Moment hierarchy for the spin-1/2 Heisenberg model on the J₁–J₂ kagome lattice, J = (1, 0.2)

Spins 1/2 sit on the infinite J₁–J₂ kagome lattice. Its 2D cell has three sites (A1 to A3), and A2(1,−1) is A2 shifted by (1,−1) cells. Each cell's twelve bonds form two symmetry classes:
class 1, J₁ = 1: A1–A2, A1–A2(1,−1), A1–A3, A1–A3(0,−1), A2–A3, A2–A3(−1,0) (first neighbours, making a connected net)
class 2, J₂ = 0.2: A1–A2(1,0), A1–A2(0,−1), A1–A3(−1,0), A1–A3(1,−1), A2–A3(0,−1), A2–A3(−1,1) (second neighbours, making separate nets)
H = Σ J Sᵢ·Sⱼ counts each bond once, with ħ = 1. Bound the ground-state energy per site, e.

Bounds and proved ranges are rounded outwards (lower ends down, upper ends up), and a tiny safety margin can shift even round values. Gaps and percentages come from the printed numbers.

Let c₁, c₂ be the means of ⟨S·S⟩ over each class. Then e = 2c₁ + 0.4 c₂. Squares give a first bound. Their four-spin terms cancel by S×S = iS, and an unbonded pair is given its extreme S·S.
Let S be A1's spin, and L₁ the sum over A2, A2(1,−1), A3, A3(0,−1) and L₂ the sum over A2(1,0), A2(0,−1), A3(−1,0), A3(1,−1). For U = −2.2 S − 0.5 L₁ − 0.03 L₂ + iS×(L₁ + 0.07 L₂) and V = 1.1 + S·(L₁ + 0.07 L₂),
  0 ≤ U†·U + V² = 4.84 + 6.8 S·L₁ + 0.5849 S·L₂ + L₁² + 0.135 L₁·L₂ + 0.004575 L₂².
On average S·L₁ = 4c₁, S·L₂ = 4c₂, L₁² ≤ 4 + 4c₁ + 4c₂, L₁·L₂ ≤ 3 + 4c₁ and L₂² ≤ 5 + 4c₂, so 31.74 c₁ + 6.3579 c₂ ≥ −9.267875.
Multiplying by 0.06301 gives e ≥ −0.58397 + R, with the remainder R = 0.00007 c₁ − 0.00062 c₂ (rounded away from zero). Since c₁ ≥ −3/4 and c₂ ≤ 1/4, R ≥ −0.00021. So e ≥ −0.5842.

Any state bounds e from above. These repeat a unit along the given cell vectors, perhaps with commuting or disjoint gates on top, so that interval arithmetic can evaluate them on the infinite lattice.
optimized unit | repeated by | e ≤
three unentangled spins | (1,0) (0,1) | −0.3 + 10⁻⁶
three spins with 12 commuting gates exp(−iθSᶻSᶻ), one a bond, in local axes | (1,0) (0,1) | −0.4124
one 15-site cluster | (2,−3) (1,1) | −0.4128
one 12-site cluster joined by two 4-site gates | (2,0) (0,2) | −0.4356

The matrix ⟨P†Q⟩ over any list of operators is positive semidefinite in every state. A ground state averaged over symmetries keeps its energy, so entries can be equated under translations and 12 point operations, and many vanish or coincide by spin symmetries and time reversal. Optimizing over the remaining entries, or moments, is a semidefinite program, whose dual certificate is verified in interval arithmetic. The list is centred on A1, with 1 included, and reach is the sum of an operator's sites' distances from the centre, in bonds. For example, with A1, A2, A2(1,0) as sites 0 to 2, the matrix's real part, summed over components, includes
P \ Q | S₀ | S₁ | S₂ | iS₀×S₁ | iS₀×S₂
S₀ | 3/4 | c₁ | c₂ | −c₁ | −c₂
S₁ | c₁ | 3/4 | ⟨S₁·S₂⟩ | c₁ | 0
S₂ | c₂ | ⟨S₁·S₂⟩ | 3/4 | 0 | c₂
iS₀×S₁ | −c₁ | c₁ | 0 | 3/8 − (1/2)c₁ | (1/2)⟨S₁·S₂⟩
iS₀×S₂ | −c₂ | 0 | c₂ | (1/2)⟨S₁·S₂⟩ | 3/8 − (1/2)c₂

rung | operators added (how many) | moments | e ≥ | relative gap to −0.4356 | uncertified c₁, c₂ | seconds
1 | Sᵢ to reach 1 (9) | 7 | −0.9001 | 107% | −0.38, −0.38 | <0.1
2 | Sᵢ to reach 3 (67) | 50 | −0.9001 | 107% | −0.38, −0.38 | <0.1
3 | Sᵢ·Sⱼ on bonds to reach 3 (54) | 158 | −0.6001 | 38% | −0.25, −0.25 | <0.1
4 | Sᵢ×Sⱼ on bonds to reach 3 (54) | 361 | −0.5248 | 20% | −0.25, −0.06 | 0.2
5 | rank-2 SᵢSⱼ on bonds to reach 3 (54) | 361 | −0.5240 | 20% | −0.25, −0.06 | 0.2
6 | products of spins two steps apart to reach 2 (120) | 932 | −0.5058 | 16% | −0.24, −0.08 | 0.8
7 | three-spin products to reach 2 (112) | 1304 | −0.4885 | 12% | −0.23, −0.08 | 3
8 | Sᵢ·Sⱼ on bonds to reach 7 (316); Sᵢ×Sⱼ on bonds to reach 5 (158); rank-2 SᵢSⱼ on bonds to reach 6 (220); three-spin products to reach 3 (320) | 6397 | −0.4787 | 9.9% | −0.22, −0.08 | 130
Rank 2 is the symmetric traceless part of the tensor product, and pairs two steps apart get all three products. Three-spin products live on connected triples, as Sᵢ(Sⱼ·Sₖ) and Sᵢ·(Sⱼ×Sₖ). The levels of an eight-arm star require 4c₁ + 4c₂ ≥ −2.5, but rungs 1 and 2 have −3.04 and −3.04. Rung 3 has −2.00.

Starting from rung 7's −0.4885, each group of operators is either dropped or extended by one shell, and the extensions' gains were used to choose rung 8:
operators | e ≥ if dropped | next reach (how many) | moments | e ≥ if extended
Sᵢ | −0.4924 | 4 (117) | 2154 | −0.4884
Sᵢ·Sⱼ on bonds | −0.4893 | 4 (90) | 1520 | −0.4876
Sᵢ×Sⱼ on bonds | −0.4925 | 4 (90) | 1735 | −0.4870
rank-2 SᵢSⱼ on bonds | −0.4885 | 4 (90) | 1951 | −0.4885
products of spins two steps apart | −0.4930 | 3 (336) | 2668 | −0.4862
three-spin products | −0.5058 | 3 (320) | 3021 | −0.4825
Dropping three-spin products costs most, 0.0173 or 33% of that rung's gap. Of the extensions that were run, that of three-spin products gains most, 0.006 or 11% of that rung's gap. Adding Sᵢ·Sⱼ on bonds gained 0.3 at first, but only 0.0008 of that is lost by dropping them now.

Rung 8 raises the −0.5842 worked out above to −0.4787, with a separate certificate that isn't printed. So −0.4787 ≤ e ≤ −0.4356, which is 0.1356 to 0.1787 below the unentangled state's −0.3. Diagonalizing 18 sites with periods (2,−2) (1,2) gives an uncertified −0.4736. Minimizing and maximizing a mean under rung 7 and e ≤ −0.4356 bounds it too.
symmetry-averaged mean | rung 8, uncertified | best trial state | proved range
c₁ | −0.223 | −0.201 | −0.237 to −0.181
c₂ | −0.083 | −0.083 | −0.183 to 0.089
S·S on A1–A1(1,0) (2 steps) | 0.124 | not run | −0.193 to 0.239
S·S on A1–A1(0,1) (2 steps) | 0.154 | not run | −0.045 to 0.239
S·S on A1–A1(1,−2) (3 steps) | 0.105 | not run | ≥ −0.352
S·S on A1–A2(2,0) (3 steps) | −0.059 | not run | ≥ −0.202
S·S on A1–A3(0,2) (4 steps) | −0.064 | not run | not run

At other values of J₂, rung 7 and a state with commuting gates, its repeating unit and angles chosen afresh for each row, give these bounds, beside the rung's uncertified means:
J₂ | e ≥ | e ≤ | relative gap | c₁ | c₂ | S·S on A1–A1(1,0)
−0.4 | −0.5968 | −0.5365 | 11% | −0.22 | 0.20 | −0.13
−0.2 | −0.5228 | −0.4535 | 15% | −0.23 | 0.17 | −0.10
0 | −0.4728 | −0.3770 | 25% | −0.24 | 0.04 | −0.02
0.4 | −0.5304 | −0.4569 | 16% | −0.22 | −0.13 | 0.17
0.6 | −0.5874 | −0.5087 | 15% | −0.20 | −0.16 | 0.20
1 | −0.7289 | −0.6273 | 16% | −0.17 | −0.19 | 0.20